Two fermions and an impurity in a one-dimensional trap

Two identical fermions A of mass 3 and an atom B of mass 4 move on a continuous line, each in a harmonic trap with ħ = ω = 1. Pairs repel by gδ(x − x′), with g(AB) = 2. E is the second level of even parity of the internal motion, without the centre of mass's ½.

Bounds are rounded outwards (lower ones down, upper ones up). Gaps come from the printed numbers.

In mass-scaled coordinates this is a plane oscillator, where a pair of reduced mass μ makes a δ line of strength γ = g√μ: 2√(12/7) = 2.6186 for AB. Each ordering fills a wedge of angle φ, with cos²φ = (3/2) × (12/7)/3² = 2/7 (57.69°) for AAB and cos²φ = (12/7) × (12/7)/4² = 9/49 (64.62°) for ABA. Free levels are 3, 5, 5, 7, 7, 7, 9, 9, …, and hard cores on all three pairs give 3 + 180°/57.69° in AAB, so 5 ≤ E ≤ 6.121.

In the free states with (3, 1) and (1, 3) quanta along and across AA, √π V = 2 × 2.6186 × [[115/343, 40/343], [40/343, 190/343]] ≈ [[1.756, 0.611], [0.611, 2.901]], with eigenvalues 1.491 and 3.166, so first order estimates 5 + 1.491/√π = 5.841.

Weinstein weakens each line by letting it act on only n Hermite modes. With G their free resolvent, each negative eigenvalue of 1/γ + G(ε) is a level lifted above ε. One mode for each line lifts this level by less than 0.01.

Rayleigh–Ritz with polynomials in each wedge's polar coordinates gives upper bounds. Gaps are relative to the shift from 5, about 0.676.
n | trial functions | lower | upper | gap | time
1 | hard cores | 5.00 | 6.13 | 167% | 40 ms
2 | hard cores | 5.20 | 6.13 | 138% | 40 ms
4 | 36 | 5.6758 | 5.6792 | 0.50% | 50 ms
8 | 78 | 5.6759145 | 5.6759157 | 0.00018% | 60 ms
16 | 170 | 5.67591535 | 5.67591542 | 1.0×10⁻⁵% | 0.10 s
So 5.67591535 ≤ E ≤ 5.67591542.

The same methods enclose the other low levels of this symmetry.
level | free | bounds (lower at n = 8) | all cores hard
lowest | 3 | [3.778997, 3.778998] | 1 + 180°/57.69° ≈ 4.120 in AAB
third | 5 | [5.850043, 5.850045] | 1 + 360°/64.62° ≈ 6.571 in ABA
fourth | 7 | [7.061924, 7.061925] | 1 + 360°/57.69° ≈ 7.240 in AAB
fifth | 7 | [7.612826, 7.612829] | 5 + 180°/57.69° ≈ 8.120 in AAB
sixth | 7 | [7.832892, 7.832898] | 3 + 360°/64.62° ≈ 8.571 in ABA

Scaling all couplings:
g(AB) | lower at n = 16 | upper
0.2 | 5.0850116 | 5.0850117
1 | 5.4054193 | 5.4054194
4 | 5.8910538 | 5.8910540
20 | 6.0746387 | 6.0746390